Valence bonds for a Heisenberg magnet on the complete bipartite graph of 2 + 3 sites

Site i has spin sᵢ and spin vector Sᵢ (ħ = 1). Enclose the lowest level E₀ of total spin 1/2, for
  (a) H = 2S₁·S₃ + 2S₁·S₄ + 2S₁·S₅ + S₂·S₃ + S₂·S₄ + S₂·S₅, with all spins 1/2
  (b) H = −S₁·S₃ − S₁·S₄ + S₁·S₅ + S₂·S₃ + S₂·S₄ + S₂·S₅, with all spins 1/2
  (c) H = 3S₁·S₃ + 3S₁·S₄ + 3S₁·S₅ + 3S₂·S₃ + 2S₂·S₄ + 3S₂·S₅, with all spins 1/2

Bounds, including those on percentages, are rounded outwards (lower ones down, upper ones up). Percentages come from the rounded numbers as printed.

(a) Let (i j) be the singlet ↑ᵢ↓ⱼ − ↓ᵢ↑ⱼ, and let the unpaired spin point up. A basis is a = (1 2)(3 4), b = (2 3)(4 5), c = (1 2)(4 5), d = (1 4)(2 3), e = (2 5)(3 4). The operator Tᵢⱼ = ½ − 2Sᵢ·Sⱼ is 1 minus the swap, and crossed bonds reduce by (1 3)(2 4) = (1 2)(3 4) + (1 4)(2 3) and (1 3)↑₂ = (1 2)↑₃ + (2 3)↑₁. It turns a, b, c, d, e into
  T₁₃: a + d, b + c, b + c, a + d, −a − b − c − d
  T₁₄: −d, −d, a + b + c + d + e, 2d, a + b + c + d + e
  T₁₅: a + e, b + d, −a − b − d − e, b + d, a + e
  T₂₃: −d, 2b, −b, 2d, −b
  T₂₄: a + d, b + e, −a − b − d − e, a + d, b + e
  T₂₅: −e, −e, a + b + c + d + e, a + b + c + d + e, 2e
Here H = 9/4 + K/2 with K = −2T₁₃ − 2T₁₄ − 2T₁₅ − T₂₃ − T₂₄ − T₂₅, and
  Ka = −5a − e
  Kb = −7b − 2c
  Kc = −b − 5c
  Kd = −4a − 3b − c − 12d − e
  Ke = −2a − 7e

The characteristic polynomial is x⁵ + 36x⁴ + 498x³ + 3312x² + 10593x + 13068 = (x + 12)(x² + 12x + 33)². The factor x² + 12x + 33 first vanishes at −6 − √3 ≈ −7.73. The lowest root is −12. Hence E₀ = −15/4 = −3.75. The best single pairing, (1 5)(2 3), has −9/4, so resonance supplies about 40% of E₀. An eigenvector is 2a + 2b + c + 3d + e.

(b) Here H = 1/2 + K/2 with K = T₁₃ + T₁₄ − T₁₅ − T₂₃ − T₂₄ − T₂₅, and
  Ka = −a
  Kb = −3b + c − 2d
  Kc = 2a + 4b + c + 2d + 2e
  Kd = −a − 2b − c − 2d − e
  Ke = −a − 3e

The characteristic polynomial is x⁵ + 8x⁴ + 14x³ − 16x² − 47x − 24 = (x + 1)²(x + 3)(x² + 3x − 8). The lowest root is −3/2 − √41/2 ≈ −4.7016. Hence E₀ = −1/4 − √41/4 ≈ −1.8508. The best single pairing, (1 5)(2 4), has −3/2, so resonance supplies about 19% of E₀.

(c) Here H = 17/4 + K/2 with K = −3T₁₃ − 3T₁₄ − 3T₁₅ − 3T₂₃ − 2T₂₄ − 3T₂₅, and
  Ka = −8a + d
  Kb = −14b − 3c + e
  Kc = −a − b − 9c − d − e
  Kd = −8a − 6b − 3c − 23d − 3e
  Ke = −3a + b − 14e

The characteristic polynomial is x⁵ + 68x⁴ + 1780x³ + 22476x² + 137124x + 324216 = (x² + 22x + 114)(x³ + 46x² + 654x + 2844). At x = −22.74 − u, x³ + 46x² + 654x + 2844 is −(u³ + 22.22u² + 113.2428u + 0.0372…), which has no zero for u ≥ 0, and at x = −22.73 it has the other sign, about 1.09. The factor x² + 22x + 114 first vanishes at −11 − √7 ≈ −13.65. So the lowest root lies between −22.74 and −22.73. Hence −7.12 ≤ E₀ ≤ −7.115. The best single pairing, (1 4)(2 5), has −9/2, so resonance supplies between 36% and 37% of E₀.